# What squares of pair operators can't prove: 6 electrons in 5 orbitals of the acetaldehyde enolate

The acetaldehyde enolate (C₂H₃O⁻, SMILES C=C[O-], with its heavy atoms numbered from the left). Bond lengths in Å: C1–C2 1.35; C2–O 1.26; C1–H5 1.08. We keep 6 electrons in 5 localized RHF/6-31G* orbitals, and freeze the other 18. Filled in the mean field: 1 = σ(C1–H5), 2 = π(C2–O), 3 = π(C1–C2). Empty: 4 = π*(C1–C2–O), 5 = σ*(C1–H5).

H = Σ h_pq E_pq + ½ Σ (pq|rs) (E_pq E_rs − δ_qr E_ps), where E_pq = a†_p↑ a_q↑ + a†_p↓ a_q↓. It is defined by these rounded integrals, in units of 10 millihartree, with h_pq = h_qp and (pq|rs) = (qp|rs) = (rs|pq). Any others are zero.
h11 = −231, h22 = −180, h33 = −188, h44 = −154, h55 = −143, h15 = −19, h23 = −6, h24 = 3, h34 = −8
(11|11) = 68, (11|22) = 21, (11|33) = 40, (11|44) = 32, (11|55) = 64, (22|22) = 65, (22|33) = 27, (22|44) = 41, (22|55) = 21, (33|33) = 46, (33|44) = 41, (33|55) = 41, (44|44) = 49, (44|55) = 33, (55|55) = 65
(13|13) = 2, (14|14) = 1, (15|15) = 15, (23|23) = 1, (24|24) = 9, (34|34) = 10, (35|35) = 2, (45|45) = 1
(11|23) = −2, (11|24) = −4, (11|34) = 10, (22|15) = 2, (22|24) = 12, (22|34) = −7, (33|15) = 8, (33|24) = −6, (33|34) = 4, (44|15) = 6, (44|23) = 2, (44|24) = −3, (44|34) = −5, (55|23) = −2, (55|24) = −4, (55|34) = 10
(13|14) = 2, (13|35) = 2, (13|45) = 1, (14|35) = 1, (14|45) = 1, (15|23) = −1, (15|24) = −1, (15|34) = 3, (23|24) = −2, (23|34) = −3, (35|45) = 1

Proved bounds are rounded outwards, and gaps and percentages come from the printed numbers. Means, estimates and other approximate numbers below are rounded one at a time, so a list of them can miss its exact total in the last digit, and one that shows as zero may just be small.

A lower bound L on the lowest energy E of 6 electrons is proved by writing H − L as a sum of squares |A|² = A†A, plus terms that vanish for 6 electrons. Suppose that each A is a linear combination of annihilators and products of two annihilators, or is the adjoint of one. These are the D and Q conditions on the two-electron density matrix. How high can L be? It can't exceed the mean of H under any linear rule for taking means that gives 1 the mean 1, those vanishing terms the mean 0, and each such square a nonnegative mean, even if no state has those means. The aim is to build such a rule by hand, with as low an energy as possible, and then to find a square of another type that rules it out.

## How pairs couple

The mean-field determinant Φ = |22200⟩ has the energy −2·231 − 2·180 − 2·188 + 68 + 65 + 46 + 4·21 + 4·40 + 4·27 − 2·2 − 2·1 = −673. Let P_pp = a_p↓ a_p↑ and P_pq = a_q↓ a_p↑ + a_p↓ a_q↑ remove singlet pairs, and let R_pq = (√2 a_q↑ a_p↑, a_q↓ a_p↑ + a_q↑ a_p↓, √2 a_q↓ a_p↓) remove a triplet pair. Write P12 for P_pq with p = 1 and q = 2, and so on. Each of these operators with p ≠ q is √2 times a normalized one.

H moves a normalized pair from the filled orbitals i, j to the empty orbitals a, b with the amplitude (ia|jb) + (ib|ja) for a singlet and (ia|jb) − (ib|ja) for a triplet, except that each doubly occupied orbital brings a factor 1/√2. Where that factor occurs once, we use 0.7, which keeps the numbers rational and just shrinks that excitation by 1%.

| singlet from | to 44 | to 45 | to 55 |
| --- | --- | --- | --- |
| 11 | 1 | 0 | 15 |
| 12 | 0 | −1 | 0 |
| 13 | 0 | 4 | 0 |
| 22 | 9 | 0 | 0 |
| 23 | 0 | 0 | 0 |
| 33 | 10 | 0 | 2 |

| triplet from | to 45 |
| --- | --- |
| 12 | 1 |
| 13 | −2 |
| 23 | 0 |

## A density matrix that no state has

In a real state, each excitation with the amplitude t has to be paid for with a probability t² of being excited. But pair operators can't tell whether several excitations share the same probability. Choose some filled orbitals and as many empty ones, and let Ω be Φ with all the electrons of the first moved into the second. Match the pairs in the first set one-to-one with those in the second, singlets with singlets and triplets with triplets, and let χ be the sum of those pair excitations of Φ, each with the sign that lowers the energy. Then take means with
ρ = (|Φ⟩⟨Φ| + t |χ⟩⟨Φ| + t |Φ⟩⟨χ| + t² |Ω⟩⟨Ω|)/(1 + t²).
With two or more orbitals in each set, this isn't a positive operator. But if A removes two electrons, with the vectors of coefficients x on the chosen filled pairs and y on the chosen empty ones, then |AΦ| ≥ |x|, |AΩ| ≥ |y| and |⟨Aχ|AΦ⟩| ≤ |x||y|. So the mean of |A|² is at least (|x| − t|y|)²/(1 + t²) ≥ 0. The same holds if A adds two, with x and y exchanged, and operators that add or remove one electron don't see χ at all. With v = −⟨χ|H|Φ⟩, which is the sum of the sizes of the matched amplitudes with each triplet counted three times, and Δ for the energy of Ω above Φ, the mean of H lies (2tv − t²Δ)/(1 + t²) below that in Φ. The best t makes this √(Δ²/4 + v²) − Δ/2. Of the choices that empty just one orbital, the table has only the main ones.

| emptied | filled | v for the best matching | Δ | lowering |
| --- | --- | --- | --- | --- |
| 1 | 5 | 15 | 177 | 1.26 |
| 2 | 4 | 9 | 116 | 0.69 |
| 3 | 4 | 10 | 81 | 1.22 |
| 12 | 45 | 15 + 1 + 9 + 3·1 = 28 | 297 | 2.62 |
| 13 | 45 | 15 + 4 + 10 + 3·2 = 35 | 258 | 4.66 |
| 23 | 45 | 9 + 2 = 11 | 281 | 0.43 |

The best choice has Ω = |02022⟩ and
χ = (−P55†P11 − 0.5 P45†P13 − P44†P33 + 0.5 R45†·R13) Φ.
The best t is the unrounded lowering divided by v, so take t = 0.13. The mean of H is then −673 − 4.7398/1.0169 ≤ −677.66, and no proof from these squares can give a higher L.

For comparison, diagonalizing gives E ≈ −676.86, and solving the semidefinite program shows that the best such proof gives L ≈ −679.96 (both computed, not proved). So the true correlation energy is about 3.86, these squares allow 6.96, and ρ accounts for 26% of the difference.

## Looking for a square that it makes negative

The flaw in ρ is that one rare event, Ω, supports many excitations at once. An operator that undoes one electron's excitation can see that, because it meets every pair excitation that this electron is part of. So try squares of A + Σ c B, where A is E_ia, or the spin vector S_ia = ½ a_i† σ a_a with σ the Pauli matrices, and each B is an excitation E_bj or S_bj. Here i and j are among the orbitals that Ω empties, and a and b among those that it fills. Leaving out the factor 1/(1 + t²), the mean of |E_ia|² is 2t², from Ω, that of |E_bj|² is 2, from Φ, and that of E_ia†E_bj is t m, where m = ⟨χ|E_ai E_bj|Φ⟩. Different B have no cross terms. The best coefficients are therefore c = −t m/2, and leave (2 − Σ m²/2) t². For spin vectors, with m = ⟨χ|S_ai·S_bj|Φ⟩, each 2 becomes 1.5.

| A | m | lowest mean, divided by t² |
| --- | --- | --- |
| E15 | −2 with E51, −4 with E43 | −8.00 |
| E34 | −4 with E51, −2 with E43 | −8.00 |

The lowest mean is exactly zero for the other choices of A, which are E14, E35, S14, S15, S34 and S35.

So ρ fails the G condition. Take the square |E15 + 0.13 E51 + 0.26 E43|². Its values in Φ, between Φ and χ, and in Ω are 0.169, −1.3 and 2, so its mean is
(0.169 − 2.6 t + 2 t²)/(1 + t²) ≈ −0.13.
A square can't have a negative mean in any state, so no state, pure or mixed, has the one- and two-electron density matrices of ρ.

## What such squares add to the proof

A square can raise L only if it is negative under every rule that reaches L, and it stays useful in a tight proof only if it is nearly zero in the true ground state. These can pull apart, so beside each of the most negative ones, up to five in all, try the same operators with the coefficients that make it smallest in the ground state. The last column is the rise in the best L when that one square is allowed too (computed, not proved).

| operator to square | mean with ρ | mean in the ground state | rise in L |
| --- | --- | --- | --- |
| E15 + 0.13 E51 + 0.26 E43 | −0.133 | 0.109 | 0.16 |
| E15 + 0.08 E51 + 0.03 E43 | −0.024 | 0.001 | 0.88 |
| E34 + 0.26 E51 + 0.13 E43 | −0.133 | 0.127 | 0.05 |
| E34 + 0.03 E51 + 0.13 E43 | −0.029 | 0.020 | 0.05 |

## Result

It is proved that squares of pair operators alone can't give a bound above −677.66 for this Hamiltonian, which is about 8.0 millihartree below the computed E. With all the squares in the last table they would give about −679.03, and with every square of a one-electron operator (the full G condition) about −676.98.

# The same method for one C–N π bond and two lone pairs of the anion [N-]=C=O

The anion CNO⁻ (SMILES [N-]=C=O). Bond lengths in Å: N–C 1.17. We keep 6 electrons in 6 localized RHF/cc-pVDZ orbitals, and freeze the other 16. Filled in the mean field: 1 = sp(N), 2 = p(O), 3 = π(N–C). Empty: 4 = π*(N–C), 5 = outer sp(N), 6 = outer p(N) − p(O). Outer orbitals lie beyond the valence shells. Only the repulsion integrals that round to at least 20 millihartree in size are kept, and the mean field of the others is included in h.

H = Σ h_pq E_pq + ½ Σ (pq|rs) (E_pq E_rs − δ_qr E_ps), where E_pq = a†_p↑ a_q↑ + a†_p↓ a_q↓. It is defined by these rounded integrals, in units of 10 millihartree, with h_pq = h_qp and (pq|rs) = (qp|rs) = (rs|pq). Any others are zero.
h11 = −246, h22 = −193, h33 = −226, h44 = −178, h55 = −110, h66 = −98, h15 = 41, h23 = −3, h24 = 10, h26 = −11, h34 = −17, h36 = 33, h46 = 14
(11|11) = 74, (11|22) = 21, (11|33) = 50, (11|44) = 44, (11|55) = 63, (11|66) = 48, (22|22) = 69, (22|33) = 28, (22|44) = 40, (22|55) = 20, (22|66) = 30, (33|33) = 54, (33|44) = 50, (33|55) = 44, (33|66) = 46, (44|44) = 53, (44|55) = 39, (44|66) = 42, (55|55) = 57, (55|66) = 44, (66|66) = 44
(13|13) = 5, (14|14) = 4, (15|15) = 14, (16|16) = 2, (24|24) = 7, (26|26) = 3, (34|34) = 13, (35|35) = 2, (36|36) = 7, (45|45) = 2, (46|46) = 8, (56|56) = 5
(11|15) = −18, (11|23) = −4, (11|24) = −6, (11|26) = 2, (11|34) = 15, (11|36) = −10, (11|46) = −12, (22|15) = −2, (22|24) = 12, (22|26) = 7, (22|34) = −7, (22|36) = −3, (22|46) = 7, (33|15) = −10, (33|24) = −7, (33|34) = 5, (33|36) = −8, (33|46) = −8, (44|15) = −9, (44|24) = −4, (44|26) = 2, (44|34) = −2, (44|36) = −9, (44|46) = −3, (55|15) = −14, (55|23) = −3, (55|24) = −5, (55|34) = 13, (55|36) = −8, (55|46) = −10, (66|15) = −10, (66|23) = −2, (66|24) = −3, (66|26) = 2, (66|34) = 8, (66|36) = −7, (66|46) = −8
(13|14) = 4, (13|16) = −2, (13|45) = −2, (13|56) = 4, (14|16) = −2, (14|45) = −2, (14|56) = 4, (15|24) = 2, (15|34) = −6, (15|36) = 7, (15|46) = 7, (16|35) = 2, (16|45) = 2, (23|34) = −3, (23|46) = 2, (24|26) = 3, (24|46) = 3, (34|36) = −4, (34|46) = −8, (36|46) = 5

A lower bound L on the lowest energy E of 6 electrons is proved by writing H − L as a sum of squares |A|² = A†A, plus terms that vanish for 6 electrons. Suppose that each A is a linear combination of annihilators and products of two annihilators, or is the adjoint of one.

## How pairs couple

The mean-field determinant Φ = |222000⟩ has the energy −2·246 − 2·193 − 2·226 + 74 + 69 + 54 + 4·21 + 4·50 + 4·28 − 2·5 = −747.

| singlet from | to 44 | to 45 | to 46 | to 55 | to 56 | to 66 |
| --- | --- | --- | --- | --- | --- | --- |
| 11 | 4 | 0 | −2.8 | 14 | 0 | 2 |
| 12 | 0 | 2 | 0 | 0 | 0 | 0 |
| 13 | 0 | −6 | 0 | 0 | 9 | 0 |
| 22 | 7 | 0 | 4.2 | 0 | 0 | 3 |
| 23 | 0 | 0 | 0 | 0 | 0 | 0 |
| 33 | 13 | 0 | −5.6 | 2 | 0 | 7 |

| triplet from | to 45 | to 46 | to 56 |
| --- | --- | --- | --- |
| 12 | −2 | 0 | 0 |
| 13 | 6 | 0 | 5 |
| 23 | 0 | 0 | 0 |

## A density matrix that no state has

Of the choices that empty just one orbital, the table has only the main ones.

| emptied | filled | v for the best matching | Δ | lowering |
| --- | --- | --- | --- | --- |
| 1 | 5 | 14 | 233 | 0.84 |
| 3 | 4 | 13 | 107 | 1.56 |
| 12 | 45 | 14 + 2 + 7 + 3·2 = 29 | 381 | 2.19 |
| 12 | 46 | 2.8 + 7 = 9.8 | 390 | 0.25 |
| 12 | 56 | 14 + 3 = 17 | 542 | 0.53 |
| 13 | 45 | 14 + 6 + 13 + 3·6 = 51 | 342 | 7.44 |
| 13 | 46 | 2.8 + 13 = 15.8 | 387 | 0.64 |
| 13 | 56 | 14 + 9 + 7 + 3·5 = 45 | 475 | 4.23 |
| 23 | 45 | 13 | 407 | 0.41 |
| 23 | 46 | 4.2 + 13 = 17.2 | 382 | 0.77 |
| 23 | 56 | 7 | 592 | 0.08 |
| 123 | 456 | 14 + 2 + 9 + 4.2 + 13 + 3·2 + 3·5 = 63.2 | 599 | 6.60 |

The best choice has Ω = |020220⟩ and
χ = (−P55†P11 + 0.5 P45†P13 − P44†P33 − 0.5 R45†·R13) Φ.
The best t is the unrounded lowering divided by v, so take t = 0.15. The mean of H is then −747 − 7.605/1.0225 ≤ −754.43, and no proof from these squares can give a higher L.

For comparison, diagonalizing gives E ≈ −751.63, and solving the semidefinite program shows that the best such proof gives L ≈ −760.22 (both computed, not proved). So the true correlation energy is about 4.63, these squares allow 13.22, and ρ accounts for 33% of the difference.

## Looking for a square that it makes negative

| A | m | lowest mean, divided by t² |
| --- | --- | --- |
| E15 | −2 with E51, 4 with E43 | −8.00 |
| E34 | 4 with E51, −2 with E43 | −8.00 |

The lowest mean is exactly zero for the other choices of A, which are E14, E35, S14, S15, S34 and S35.

So ρ fails the G condition. Take the square |E15 + 0.15 E51 − 0.3 E43|². Its values in Φ, between Φ and χ, and in Ω are 0.225, −1.5 and 2, so its mean is
(0.225 − 3 t + 2 t²)/(1 + t²) ≈ −0.18.
A square can't have a negative mean in any state, so no state, pure or mixed, has the one- and two-electron density matrices of ρ.

## What such squares add to the proof

The last column is the rise in the best L when that one square is allowed too (computed, not proved).

| operator to square | mean with ρ | mean in the ground state | rise in L |
| --- | --- | --- | --- |
| E15 + 0.15 E51 − 0.3 E43 | −0.176 | 0.144 | 0.16 |
| E15 + 0.06 E51 − 0.05 E43 | −0.038 | 0.005 | 0.07 |
| E34 − 0.3 E51 + 0.15 E43 | −0.176 | 0.128 | 0.35 |
| E34 − 0.05 E51 + 0.12 E43 | −0.052 | 0.002 | 0.75 |

## Result

It is proved that squares of pair operators alone can't give a bound above −754.43 for this Hamiltonian, which is about 28 millihartree below the computed E. With all the squares in the last table they would give about −759.41, and with every square of a one-electron operator (the full G condition) about −751.98.

# The same method for one O–H σ bond and two O–O σ bonds of trioxidane

Trioxidane (H₂O₃, SMILES OOO, with its heavy atoms numbered from the left). Bond lengths in Å: O1–O2, O2–O3 1.39; O1–H4 0.97. We keep 6 electrons in 6 localized RHF/cc-pVDZ orbitals, and freeze the other 20. Filled in the mean field: 1 = σ(O1–H4), 2 = σ(O1–O2), 3 = σ(O2–O3). Empty: 4 = σ*(O1–O2), 5 = σ*(O2–O3), 6 = σ*(O1–H4). Only the repulsion integrals that round to at least 20 millihartree in size are kept, and the mean field of the others is included in h.

H = Σ h_pq E_pq + ½ Σ (pq|rs) (E_pq E_rs − δ_qr E_ps), where E_pq = a†_p↑ a_q↑ + a†_p↓ a_q↓. It is defined by these rounded integrals, in millihartree, with h_pq = h_qp and (pq|rs) = (qp|rs) = (rs|pq). Any others are zero.
h11 = −3470, h22 = −3698, h33 = −3227, h44 = −2843, h55 = −2365, h66 = −2127, h12 = −225, h13 = −9, h14 = −81, h16 = −388, h23 = −172, h24 = −12, h25 = −45, h34 = 93, h35 = −352, h45 = 47, h46 = −45, h56 = −6
(11|11) = 876, (11|22) = 524, (11|33) = 274, (11|44) = 529, (11|55) = 275, (11|66) = 707, (22|22) = 787, (22|33) = 478, (22|44) = 722, (22|55) = 476, (22|66) = 443, (33|33) = 787, (33|44) = 476, (33|55) = 722, (33|66) = 251, (44|44) = 718, (44|55) = 482, (44|66) = 449, (55|55) = 718, (55|66) = 251, (66|66) = 661
(12|12) = 29, (14|14) = 31, (16|16) = 173, (23|23) = 20, (24|24) = 222, (35|35) = 222, (45|45) = 23
(11|16) = 106, (11|24) = 155, (11|34) = −24, (11|35) = 41, (22|12) = 48, (22|14) = 40, (22|16) = 114, (22|23) = 25, (22|34) = −32, (22|35) = 135, (33|16) = 27, (33|23) = 25, (33|24) = −135, (33|25) = 32, (44|12) = 32, (44|14) = 28, (44|16) = 128, (44|34) = −22, (44|35) = 136, (55|16) = 29, (55|24) = −136, (55|25) = 22, (66|16) = 21, (66|24) = 120, (66|35) = 34
(12|14) = 29, (16|24) = 67, (23|24) = −20, (23|35) = 20, (24|35) = −69

A lower bound L on the lowest energy E of 6 electrons is proved by writing H − L as a sum of squares |A|² = A†A, plus terms that vanish for 6 electrons. Suppose that each A is a linear combination of annihilators and products of two annihilators, or is the adjoint of one.

## How pairs couple

The mean-field determinant Φ = |222000⟩ has the energy −2·3470 − 2·3698 − 2·3227 + 876 + 787 + 787 + 4·524 + 4·274 + 4·478 − 2·29 − 2·20 = −13334.

| singlet from | to 44 | to 45 | to 46 | to 55 | to 56 | to 66 |
| --- | --- | --- | --- | --- | --- | --- |
| 11 | 31 | 0 | 0 | 0 | 0 | 173 |
| 12 | 0 | 0 | 67 | 0 | 0 | 0 |
| 13 | 0 | 0 | 0 | 0 | 0 | 0 |
| 22 | 222 | 0 | 0 | 0 | 0 | 0 |
| 23 | 0 | −69 | 0 | 0 | 0 | 0 |
| 33 | 0 | 0 | 0 | 222 | 0 | 0 |

| triplet from | to 45 | to 46 | to 56 |
| --- | --- | --- | --- |
| 12 | 0 | −67 | 0 |
| 13 | 0 | 0 | 0 |
| 23 | −69 | 0 | 0 |

## A density matrix that no state has

Of the choices that empty just one orbital, the table has only the main ones.

| emptied | filled | v for the best matching | Δ | lowering |
| --- | --- | --- | --- | --- |
| 1 | 6 | 173 | 2113 | 14.1 |
| 2 | 4 | 222 | 1689 | 28.7 |
| 3 | 5 | 222 | 1691 | 28.7 |
| 12 | 45 | 222 | 4917 | 10.0 |
| 12 | 46 | 173 + 67 + 222 + 3·67 = 663 | 3810 | 112.1 |
| 12 | 56 | 173 | 4514 | 6.6 |
| 13 | 45 | 31 + 222 = 253 | 3975 | 16.0 |
| 13 | 46 | 173 | 4176 | 7.2 |
| 13 | 56 | 173 + 222 = 395 | 3800 | 40.6 |
| 23 | 45 | 222 + 69 + 222 + 3·69 = 720 | 3326 | 149.2 |
| 23 | 46 | 222 | 5041 | 9.8 |
| 23 | 56 | 222 | 4251 | 11.6 |
| 123 | 456 | 173 + 67 + 222 + 69 + 222 + 3·67 + 3·69 = 1161 | 5443 | 237.3 |

The best choice has Ω = |000222⟩ and
χ = (−P66†P11 − 0.5 P46†P12 − P44†P22 + 0.5 P45†P23 − P55†P33 + 0.5 R46†·R12 + 0.5 R45†·R23) Φ.
The best t is the unrounded lowering divided by v, so take t = 0.2. The mean of H is then −13334 − 246.68/1.04 ≤ −13571.1, and no proof from these squares can give a higher L.

For comparison, diagonalizing gives E ≈ −13417.5, and solving the semidefinite program shows that the best such proof gives L ≈ −13582.3 (both computed, not proved). So the true correlation energy is about 83.5, these squares allow 248.3, and ρ accounts for 93% of the difference.

## Looking for a square that it makes negative

| A | m | lowest mean, divided by t² |
| --- | --- | --- |
| E15 | none | 2.00 |
| E16 | −2 with E61, −4 with E42 | −8.00 |
| E24 | −4 with E61, −2 with E42, 4 with E53 | −16.00 |
| E35 | 4 with E42, −2 with E53 | −8.00 |
| E36 | none | 2.00 |
| S15 | none | 1.50 |
| S36 | none | 1.50 |

The lowest mean is exactly zero for the other choices of A, which are E14, E25, E26, E34, S14, S16, S24, S25, S26, S34 and S35.

So ρ fails the G condition. Take the square |E24 + 0.4 E61 + 0.2 E42 − 0.4 E53|². Its values in Φ, between Φ and χ, and in Ω are 0.72, −3.6 and 2, so its mean is
(0.72 − 7.2 t + 2 t²)/(1 + t²) ≈ −0.62.
A square can't have a negative mean in any state, so no state, pure or mixed, has the one- and two-electron density matrices of ρ.

## What such squares add to the proof

The last column is the rise in the best L when that one square is allowed too (computed, not proved).

| operator to square | mean with ρ | mean in the ground state | rise in L |
| --- | --- | --- | --- |
| E16 + 0.2 E61 + 0.4 E42 | −0.308 | 0.275 | 7.7 |
| E16 + 0.08 E61 + 0.05 E42 | −0.044 | 0.001 | 2.1 |
| E24 + 0.4 E61 + 0.2 E42 − 0.4 E53 | −0.615 | 0.507 | 20.3 |
| E24 + 0.05 E61 + 0.12 E42 − 0.05 E53 | −0.132 | 0.001 | 18.0 |
| E35 − 0.4 E42 + 0.2 E53 | −0.308 | 0.256 | 13.3 |
| E35 − 0.05 E42 + 0.13 E53 | −0.063 | 0.001 | 4.9 |

## Result

It is proved that squares of pair operators alone can't give a bound above −13571.1 for this Hamiltonian, which is about 154 millihartree below the computed E. With all the squares in the last table they would give about −13561.3, and with every square of a one-electron operator (the full G condition) about −13419.9.